Ternary alloy on the quartz net: how to share the energy among clusters

The infinite quartz net has sites (1,0,0), (0,1,1), (1,1,2), repeated with periods (2,0,0), (0,2,0) and (0,0,3), with metric R² = 2x² + 2xy + 2y² + z². Each site holds an atom X, Y or Z. An X or Y has the energy −μ, and a pair of them has V, labelled by its symmetry class and species. Z has no energy.

class | R² | example | pairs per site
1 | 3 | (1,0,0) to (0,1,1) | 2

Bound the ground-state energy per site, E₀, for (V₁_XX, V₁_YY, V₁_XY, μ_X, μ_Y) = (5, 5, 1, 8, 5), (10, 7, 5, 10, 7) and (4, 4, 3, 4, 10).

With θ and P the fractions of sites and of ordered pairs that hold those species, the energy per site is E = 2V₁_XX P₁_XX + 2V₁_YY P₁_YY + 4V₁_XY P₁_XY − μ_X θ_X − μ_Y θ_Y. If a cluster's energy ε averages to E over its symmetry images, then E₀ ≥ min ε. Equal shares divide each coefficient by the number of such terms in the cluster. Optimized shares, from a linear program, move weight between terms that are congruent under the lattice's symmetries. Consistent marginals also allow differences of congruent products that are not in H, which average to zero too. Every bound is checked exactly on all states. The clusters need not be nested, and a site's letter also stands for its value.

sites | cluster | terms in θ_X, θ_Y, P₁_XX, P₁_YY, P₁_XY | states up to symmetry
2 | a (1,0,0), b (0,1,1) | 2, 2, 1, 1, 2 | 6
3 | a (1,0,0), b (−1,2,0), c (0,1,1) | 3, 3, 2, 2, 4 | 18
5 | a (1,0,0), b (−1,2,0), c (0,1,1), d (−1,1,2), e (1,1,2) | 5, 5, 4, 4, 8 | 81
6 | a (1,1,−1), b (1,0,0), c (1,2,0), d (0,1,1), e (2,1,1), f (1,1,2) | 6, 6, 6, 6, 12 | 216

The 2-site cluster can be checked by hand. The table below lists its states up to symmetry, with their sums of the terms in θ_X, θ_Y, P₁_XX, P₁_YY, P₁_XY, and their energies.
For (5, 5, 1, 8, 5), equal shares for (θ_X, θ_Y, P₁_XX, P₁_YY, P₁_XY) are (−4, −5/2, 10, 10, 2), which gives ε₁ ≥ −9/2.
For (10, 7, 5, 10, 7), equal shares are (−5, −7/2, 20, 14, 10), which gives ε₂ ≥ −5.
For (4, 4, 3, 4, 10), equal shares are (−2, −5, 8, 8, 6), which gives ε₃ ≥ −5.

ab | sums of its terms | 2ε₁ | 2ε₂ | ε₃
ZZ | 0, 0, 0, 0, 0 | 0 | 0 | 0
ZX | 1, 0, 0, 0, 0 | −8 | −10 | −2
ZY | 0, 1, 0, 0, 0 | −5 | −7 | −5
XX | 2, 0, 1, 0, 0 | 4 | 20 | 4
XY | 1, 1, 0, 0, 1 | −9 | 3 | −1
YY | 0, 2, 0, 1, 0 | 10 | 14 | −2

For (5, 5, 1, 8, 5), take species Y where z ≡ 0 mod 2; otherwise species X (6-site cell). Its moments (θ_X, θ_Y, P₁_XX, P₁_YY, P₁_XY) are (1/2, 1/2, 0, 0, 1/2), so E₀ ≤ −9/2. The table gives a lowest state of each cluster under equal shares, and its lower bounds. Gaps, in brackets, are relative to the ordering energy (a uniformly random configuration’s energy minus this one’s), −5/3 + 9/2 = 17/6. Consistent marginals gain nothing over optimized shares on these clusters. An entry “same” repeats the bound to its left.

sites | lowest state | equal | optimized
2 | XY | −9/2 | same
3 | XXZ | −16/3 (29%) | −9/2
5 | XXZXX | −32/5 (67%) | −9/2
6 | XYYXXY | −9/2 | same

So E₀ = −9/2. On 3 sites equal shares pick XXZ, which, averaged over the cluster's symmetries, gives ⟨aˣ⟩ = 1 but ⟨cˣ⟩ = 0 (aˣ is 1 if a holds X, and otherwise 0), although these are congruent.

For (10, 7, 5, 10, 7), take species X where z ≡ 0 mod 2; otherwise species Z (6-site cell). Its moments are (1/2, 0, 0, 0, 0), so E₀ ≤ −5. Gaps, in brackets, are relative to the ordering energy, 1/3 + 5 = 16/3. Consistent marginals gain nothing over optimized shares on these clusters.

sites | lowest state | equal | optimized
2 | ZX | −5 | same
3 | XXZ | −20/3 (31%) | −5
5 | XXZXX | −8 (56%) | −5
6 | ZXXZZX | −5 | same

So E₀ = −5.

For (4, 4, 3, 4, 10), take species Y where z ≡ 0 mod 2; otherwise species Z (6-site cell). Its moments are (0, 1/2, 0, 0, 0), so E₀ ≤ −5. Gaps, in brackets, are relative to the ordering energy, −14/9 + 5 = 31/9. Consistent marginals gain nothing over optimized shares on these clusters.

sites | lowest state | equal | optimized
2 | ZY | −5 | same
3 | YYZ | −20/3 (48%) | −5
5 | YYZYY | −8 (87%) | −5
6 | ZYYZZY | −5 | same

So E₀ = −5. On 3 sites equal shares pick YYZ, which gives ⟨aʸ⟩ = 1 but ⟨cʸ⟩ = 0.

The linear programs for the two largest clusters took 0.07 s on 5 sites and 0.08 s on 6 sites.